H₂⁺ at a bond length of 10 in a spheroidal cavity, lowest πu state: a two-sided bound from Temple's inequality, and the terms that raise the lower bound

An electron moves around two fixed nuclei on the z axis: A, of charge 1, at z = −5, and B, of charge 1, at z = 5. Its distances are a from A and b from B. A hard wall confines it to a + b ≤ 30. E is the lowest level with angular momentum 1 about the z axis. In atomic units, without the constant Coulomb energy between A and B,
  H = −∇²/2 + V, with V = −1/a − 1/b.
The task is to bound E from both sides, without a basis set. Proved bounds are rounded outwards at each step, starting from unrounded values. The window and the final percentages come from the printed energies, and a number after “at most” is rounded up.

Use the prolate spheroidal coordinates λ = (a + b)/10 and μ = (a − b)/10, and let p = λ² − μ², so that 1 ≤ λ ≤ 3, −1 ≤ μ ≤ 1 and V = −2λ/(5p). The lowest state is unique and has no nodes beyond those that its symmetry forces, so it is χ times a function of λ and μ that is even in μ, where χ = x + iy. As ∇²χ = 0, ∇²(χf) = χΔf, where Δf = ∇²f + 2∇χ·∇f/χ. Then
  |∇λ|² = (λ² − 1)/(25p), |∇μ|² = (1 − μ²)/(25p), ∇λ·∇μ = 0, Δλ = 4λ/(25p), Δμ = −4μ/(25p).

Let E₁ be the next level among states of this form, or the start of their continuum if there is none. On these states (H − E)(H − E₁) ≥ 0, as no level lies between. For a trial state with mean ⟨H⟩ < E₁ and variance σ² = ⟨H²⟩ − ⟨H⟩², that gives
  ⟨H⟩ − σ²/(E₁ − ⟨H⟩) ≤ E ≤ ⟨H⟩ (Temple's inequality).
E₁ may be replaced by a proved lower bound that is still above ⟨H⟩, but not by a variational estimate, which is too high. So first bound E₁ from below.

Share the kinetic energy between K = −κ∇²/2 − 1/a − 1/b and L = −η²∇²/2, with κ + η² = 1.
Take K first, without the wall. In every state of this symmetry ⟨1/a⟩ = ⟨1/b⟩, so both nuclei may be put at A. Dropping the condition on parity can then only lower each level. The result is hydrogen-like, with levels −2/(κn²), and among all states with this angular momentum about the axis there is one with n = 2 below those with n = 3. So its two lowest levels are at least K₀ = −1/(2κ) and K₁ = −2/(9κ).
Now take L. The spheroid lies inside a sphere of radius 15, which has lower levels. The kinetic energy's levels are η²j²/450, where for the two lowest of this symmetry j is the first zero of the Bessel function of order 3/2 (j² > 20.19) or 7/2 (j² > 48.83). So its two lowest levels are at least L₀ = 0.04486η² and L₁ = 0.1085η².
By Weyl's inequality, E₁ is at least K₁ + L₀ and at least K₀ + L₁. Scan η from 0 to 0.95 in steps of 0.05. Some of the results, including the best, are:
  η | K₁ + L₀ | K₀ + L₁
  0 | −0.2223 | −0.5000
  0.3 | −0.2402 | −0.5397
  0.6 | −0.3311 | −0.7422
  0.9 | −1.1333 | −2.5437
The best is η = 0, which proves E₁ ≥ −0.2223.

So use E₁ ≥ −0.2223. Now take ψ = χwP exp(−S), where w = 3 − λ vanishes on the wall. For any function g,
  H(χg exp(−S)) = χ(Wg + ∇S·∇g − Δg/2) exp(−S), with W = V + ΔS/2 − |∇S|²/2.
The variance is the mean square of Hψ/ψ − ⟨H⟩, the deviation of the local energy. Each round shows how much of it lies in a few regions, but chooses its term by scanning a fixed list of 11 terms for P and 3 for S, with S limited to three terms in all. Terms are ranked by the lower bound that they give. The best term, one of the next four, the one with the lowest ⟨H⟩ and a few drawn at random are shortlisted and optimized more thoroughly, and the best of them is kept. A large variational calculation, which is no part of the proof, is done first to set the regions, to measure gains and to judge when to stop.
The tables below are only computed. Those of the shortlists use unrounded values, and leave out near-ties with the best. For each state that is kept, P is optimized again after S is rounded, and ⟨H⟩ and σ² are enclosed by quadrature with rigorous error bounds.

Start with S = 2.2λ and P = 1.
Then ⟨H⟩ ≈ −0.2225739 and σ² ≤ 0.00131. Temple's correction is at most 0.00131/0.000273 ≤ 4.80, which proves −5.03 ≤ E ≤ −0.222573.

Round 1. Of four regions, which may overlap, those with the most variance are:
  region | probability | share of σ² | mean deviation there
  min(a, b) < 2.3 | 2% | 52% | −0.15
  λ < 1.13 | 8% | 29% | −0.006
  μ² < 0.0082 | 15% | 7% | 0.023
With all the parameters optimized again for each shortlisted term:
  term | its coefficient | ⟨H⟩ | σ² | lower bound
  μ² in S | −1.2 | −0.23208 | 8.05×10⁻⁵ | −0.2403
  1/λ in P | 2.2 | −0.22265 | 0.00127 | −3.85
  λμ⁴ in P | 1.4 | −0.22990 | 6.79×10⁻⁴ | −0.3191
  μ² in P | 2.0 | −0.23184 | 2.42×10⁻⁴ | −0.2572
  λ in P | no gain (meaning under about 1% of what is left to gain)
Keep μ² in S. Rounded, S = 2.36λ − 1.2μ² and P = 1.
Then ⟨H⟩ ≈ −0.232097 and σ² ≤ 8.07×10⁻⁵. Temple's correction is at most 8.07×10⁻⁵/0.00979 ≤ 0.00825, which proves −0.24035 ≤ E ≤ −0.23209.

Round 2. Of four regions, which may overlap, those with the most variance are:
  region | probability | share of σ² | mean deviation there
  min(a, b) < 2.3 | 7% | 17% | −0.004
  λ < 1.13 | 9% | 15% | −0.002
  λ > 1.92 | 7% | 47% | −0.012
With all the parameters optimized again for each shortlisted term:
  term | its coefficient | ⟨H⟩ | σ² | lower bound
  λ in P | no gain
  μ⁴ in S | 0.23 | −0.23225 | 4.31×10⁻⁵ | −0.2366
  μ² in P | 1.0 | −0.23225 | 4.15×10⁻⁵ | −0.2364
  μ²/λ in P | 0.70 | −0.23208 | 7.29×10⁻⁵ | −0.2395
  λ²μ² in P | no gain
  μ⁶ in P | −0.11 | −0.23222 | 5.20×10⁻⁵ | −0.2375
  λ² in P | 0.094 | −0.23214 | 7.23×10⁻⁵ | −0.2395
Keep μ² in P. Rounded, S = 2.36λ − 0.6μ² and P = 1 + 0.95μ².
Then ⟨H⟩ ≈ −0.232257 and σ² ≤ 4.21×10⁻⁵. Temple's correction is at most 4.21×10⁻⁵/0.00995 ≤ 0.00424, which proves −0.23650 ≤ E ≤ −0.23225.

Round 3. Of four regions, which may overlap, those with the most variance are:
  region | probability | share of σ² | mean deviation there
  min(a, b) < 2.3 | 8% | 2% | −0.0010
  λ > 1.92 | 7% | 90% | −0.012
  μ² < 0.0082 | 8% | 6% | 0.0006
With all the parameters optimized again for each shortlisted term:
  term | its coefficient | ⟨H⟩ | σ² | lower bound
  1/λ in P | 0.34 | −0.232303 | 3.62×10⁻⁵ | −0.23592
  λ² in P | 0.062 | −0.232290 | 3.61×10⁻⁵ | −0.23590
  λ² in S | −0.16 | −0.232400 | 1.99×10⁻⁵ | −0.23437
  μ⁴ in P | no gain
Keep λ² in S. Rounded, S = 2.8λ − 0.55μ² − 0.16λ² and P = 1 + μ².
Then ⟨H⟩ ≈ −0.232395 and σ² ≤ 2.05×10⁻⁵. Temple's correction is at most 2.05×10⁻⁵/0.0100 ≤ 0.00205, which proves −0.23445 ≤ E ≤ −0.23239.

Round 4. Of four regions, which may overlap, those with the most variance are:
  region | probability | share of σ² | mean deviation there
  min(a, b) < 2.3 | 7% | 8% | −0.0009
  λ < 1.13 | 9% | 10% | 0.0042
  λ > 1.92 | 8% | 73% | within ±0.0005
With all the parameters optimized again for each shortlisted term:
  term | its coefficient | ⟨H⟩ | σ² | lower bound
  λ in P | no gain
  1/λ² in P | −0.17 | −0.232403 | 1.49×10⁻⁵ | −0.23388
  μ⁴ in P | no gain
  μ²/λ in P | −0.18 | −0.232400 | 1.89×10⁻⁵ | −0.23427
Keep 1/λ² in P. Rounded, S = 3.2λ − 0.56μ² − 0.26λ² and P = 1 + 0.86μ² − 0.18/λ².
Then ⟨H⟩ ≈ −0.232401 and σ² ≤ 1.50×10⁻⁵. Temple's correction is at most 1.50×10⁻⁵/0.0101 ≤ 0.00149, which proves −0.23390 ≤ E ≤ −0.23240.

Round 5. Of four regions, which may overlap, those with the most variance are:
  region | probability | share of σ² | mean deviation there
  min(a, b) < 2.3 | 7% | 11% | 0.0010
  λ < 1.13 | 8% | 12% | 0.0003
  λ > 1.92 | 8% | 66% | 0.002
With all the parameters optimized again for each shortlisted term:
  term | its coefficient | ⟨H⟩ | σ² | lower bound
  μ²/λ in P | −0.37 | −0.232424 | 9.32×10⁻⁶ | −0.23334
  λ in P | −0.15 | −0.232418 | 1.19×10⁻⁵ | −0.23359
  1/λ in P | 1.8 | −0.232420 | 1.18×10⁻⁵ | −0.23358
Keep μ²/λ in P. Rounded, S = 3.5λ − 0.56μ² − 0.335λ² and P = 1 + 1.2μ² − 0.22/λ² − 0.373μ²/λ.
Then ⟨H⟩ ≈ −0.2324228 and σ² ≤ 9.55×10⁻⁶. Temple's correction is at most 9.55×10⁻⁶/0.0101 ≤ 9.46×10⁻⁴, which proves −0.233369 ≤ E ≤ −0.232422.
Only five rounds were planned, so stop here.

The window is 9.5×10⁻⁴ wide. The large variational calculation gives E ≈ −0.232436 and E₁ ≤ −0.1369 (computed). So 99% of the window lies below E, and a better bound on E₁ could cut Temple's correction by at most 90%.